Temple and Schur bounds for V₆ as a triangular antiprism

All 6 sites are V⁴⁺ (s = 1/2). H = Σ J Sᵢ·Sⱼ over 12 bonds (model values, cm⁻¹):
J = 60 on 1–2, 1–3, 1–4, 2–3, 3–6, 4–5, 4–6, 5–6
J = 40 on 1–5, 2–5, 2–6, 3–4
Bound E(S), the lowest energy of total spin S, and find the ground state's spin.

Bounds are rounded outwards (lower ones down, upper ones up), and the terms of Schur's sum are rounded up. Errors and differences come from the printed numbers.

With S(…) summing spins, H is H₀ = 60 S(1,6)·S(3,5) + 60 S(1,3,5,6)·S(2,4) plus V = −20 S₁·S₅ − 20 S₂·S₅ − 20 S₂·S₆ − 20 S₃·S₄. If S(1,6), S(3,5), S(1,3,5,6) and S(2,4) have spins a, b, c and d, H₀ has Kambe's levels ε = −30 a(a+1) − 30 b(b+1) − 30 d(d+1) + 30 S(S+1). Piece by piece,
  −20 S₁·S₅ ≥ −20×(1/2)×(1/2) = −5
  −20 S₂·S₅ ≥ −20×(1/2)×(1/2) = −5
  −20 S₂·S₆ ≥ −20×(1/2)×(1/2) = −5
  −20 S₃·S₄ ≥ −20×(1/2)×(1/2) = −5
So V ≥ −5 − 5 − 5 − 5 = −20.

By Weyl, a sector's nth level is at least its nth ε − 20; ρ is this bound for n = 2. Its first Kambe state has ⟨H⟩ = η ≥ E, where each bond of V adds J × projection factors × the dot product of the groups it joins. V's squared elements w to other states follow from 6j symbols, and only nonzero ones are listed. Temple gives E ≥ η − Σw/(ρ − η) if η < ρ. The Schur complement gives E ≥ L if L < ρ and Σ w/(ε − 20 − L) ≤ η − L.

S = 0, 5 multiplets: (a, b, c, d) = (1, 1, 1, 1) at ε = −180, (1, 1, 0, 0) at −120, (0, 1, 1, 1) at −120, (1, 0, 1, 1) at −120, …
  η = −180 − 20×(1/2)×(1/2)×(−1) − 20×(1/2)×(1/4)×(−2) − 20×(1/2)×(1/4)×(−2) − 20×(1/4)×(1/2)×(−2) = −160, and ρ = −140.
  To (1, 1, 0, 0) at −120: w = (−20 + 20 + 20)²×1/8 = 50
  To (0, 1, 1, 1) at −120: w = (−20 − 20)²×1/8 = 200
  To (1, 0, 1, 1) at −120: w = (−20 + 20 − 20)²×1/8 = 50
  Temple: E ≥ −160 − 300/20 ≥ −175.00.
  Schur: L = −170.01 works, as 50/30.01 + 200/30.01 + 50/30.01 ≤ 1.667 + 6.665 + 1.667 = 9.999 ≤ 10.01.

S = 1, 9 multiplets: (a, b, c, d) = (1, 1, 0, 1) at ε = −120, (1, 1, 1, 1) at −120, (1, 1, 2, 1) at −120, (0, 1, 1, 1) at −60, …
  η = −120 − 20×(1/2)×(1/2)×(−2) + 0 + 0 + 0 = −110. The lowest ε is degenerate, so Weyl's E ≥ −140 stands.

Diagonalization certifies −164.397 ≤ E(0) ≤ −164.396. Errors from that upper end, relative to η − E ≈ −160 + 164.396 = 4.396, with Schur and Ritz keeping the lowest Kambe states exactly:
  Weyl: ≥ −200 (810%)
  Temple: ≥ −175.00 (241%)
  1 state: ≥ −170.01 (128%), ≤ −160 (100%)
  4 states: ≥ −164.420 (0.55%), ≤ −164.23 (3.8%)
Second-order perturbation theory, −160 − 50/60 − 200/60 − 50/60 ≈ −165.00, is too low by 14% of η − E.

For other spins Weyl gives E(2) ≥ −20 from (1, 1, 1, 1), E(3) ≥ 160 from (1, 1, 2, 1). So S = 0 is lowest, by between −140 + 164.396 = 24.396 and −110 + 164.397 = 54.397 cm⁻¹.